Zero-point energy of ⁹Be³¹P⁻ from local energies

The ³Π state of ⁹Be³¹P⁻, not rotating and with electron spin ignored, is modelled in cm⁻¹ on the whole line by

H = −7.824 d²/dx² + V, V = 15830y² + 2800y³ + 700y⁴, y = 1 − e⁻ˣ < 1.

Here x = 1.8(r − 1.983) for a bond length r in Å, and the reduced mass 6.981 u gives the kinetic coefficient K = 7.824. V was fitted to CCSD(T)/def2-TZVPPD energies from 1.69 to 2.46 Å (rms error 4 cm⁻¹ about its unrounded minimum) and made to keep a single well outside that range; the rounded numbers define H.

Enclose the lowest eigenvalue E₀, and test the spectroscopic formulas for ⁹Be³¹P⁻ against it. All claims are about this model, not about experiment.

Bounds, including any figure marked "at least", are rounded outwards (lower ones down, upper ones up). Slacks and percentages come from the printed numbers.

Expanding, V = 15830(x² − 0.8231x³ + 0.3622x⁴ + …). Perturbation theory then gives levels Y₀₀ + ωₑ(v + ½) − ωₑxₑ(v + ½)², with ωₑ = 2√(7.824·15830) = 703.857713, ωₑxₑ = 5.688150 and Dunham's constant Y₀₀ = −0.096794.

A Morse curve D(y − η)² has levels (2v + 1)√(KD)(1 − η) − K(v + ½)². With D = 13072 and η = −0.00322, V minus that curve is about −0.1355 − 84.18y + 2758y² + 2800y³ + 700y⁴, which is at least −0.77 (lowest at y = 0.015). So

E₀ ≥ √(7.824·13072)·1.00322 − 7.824/4 − 0.77 ≥ 318.1.

For A = d/dx + W(y), H = K A†A + U with U = V − KW² + K(1 − y)dW/dy, so E₀ ≥ min U. A linear W repeats the Morse comparison. A term wy² in W would cancel the 2800y³ at w ≈ 3.98, and keeps U bounded below for |w| < √(700/7.824) = 9.46. Take

W = −0.41153 + 44.947y + 3.97y²,
U ≈ 350.34 − 0.1011y − 12.86y² + 7.777y³ + 576.7y⁴.

U has minima 350.270 at y = −0.109 and 350.267 at y = 0.103, so E₀ ≥ 350.26. That removes 99.5% of the Morse bound's slack. It is still 0.15 under the best upper bound below, 350.410958. In an uncertified grid solution the discarded K⟨A†A⟩ accounts for 0.00017 cm⁻¹, and the rest is the mean of U above the bound.

From above, take φ = exp(−44.63x − 45e⁻ˣ). Integrating by parts, 90⟨yⁿ⁺¹⟩ = (0.74 − n)⟨yⁿ⟩ + n⟨yⁿ⁻¹⟩, so ⟨y⟩ = 0.008222, ⟨y²⟩ = 0.01108736, ⟨y³⟩ = 2.75×10⁻⁵ and ⟨y⁴⟩ = 0.0003689. The kinetic energy is 7.824·44.63/2, and

E₀ ≤ ⟨H⟩ ≈ 174.5926 + 175.5129 + 0.0770 + 0.2582, at most 350.441.

The local energy Hφ/φ ≈ 351.01 − 91.54y − 13.6y² + 2800y³ + 700y⁴ has variance σ² = 63.749. Also V ≥ 13150(y + 0.01)² − 8, which puts E₁ above 946.2. Temple's inequality, E₀ ≥ ⟨H⟩ − σ²/(E₁ − ⟨H⟩), then lowers ⟨H⟩ by 63.749/(946.2 − 350.441) ≈ 0.1070, to E₀ ≥ 350.333.

Now multiply φ by a polynomial F(y). Any positive ψ gives Barta's bound E₀ ≥ min Hψ/ψ, which is the factorization with W = −ψ′/ψ; a linear program chooses F for it. Temple's bound uses the F of lowest energy (Ritz's). Each slack is the distance below 350.410958, relative to the anharmonic shift |E₀ − ωₑ/2| = 1.52.

degree ≤ | Barta | slack | Temple | slack | Ritz (upper) | time
0 | −18396.8 | 1230000% | 350.333 | 5.1% | 350.441 | 300 ms
2 | −8012.6 | 550000% | 350.340 | 4.7% | 350.440 | 400 ms
4 | −1877.6 | 147000% | 350.41063 | 0.022% | 350.411017 | 500 ms
6 | 347.1 | 218% | 350.410955 | 0.00020% | 350.410958 | 700 ms
8 | 350.4087 | 0.15% | 350.410957 | 6.6×10⁻⁵% | 350.410958 | 1.1 s

Barta's certificate for degree ≤ 6 is F = 1 + 0.045y + 0.14y² − 1.105y³ + 3.785y⁴ + 5.926y⁵ + 2.496y⁶. Its local energy dips to 347.78 at y = −2.795, 348.89 at y = −1.115, 347.18 at y = −0.112 and 347.11 at y = 0.100, while φ has an rms width of 0.10 in y. Sturm's theorem shows that neither F nor (H − 347.1)(Fφ)/φ has a root with y ≤ 1.

Barta's bound passes Temple's for φ alone at degree 8. For ⁹Be³¹P⁻ the best enclosure is 350.410957 ≤ E₀ ≤ 350.410958 cm⁻¹. Hence ωₑ/2 = 351.93 is too high by at least 1.5, ωₑ/2 − ωₑxₑ/4 = 350.5068 is too high by at least 0.095 and ωₑ/2 − ωₑxₑ/4 + Y₀₀ = 350.410025 is too low by at least 0.00093.

Gaps and ratios use the printed bounds unless stated. Intermediate decimals and uncertified values are each rounded from full precision. The final lower bound is the table's at degree 8, and the worked certificates are lower rungs.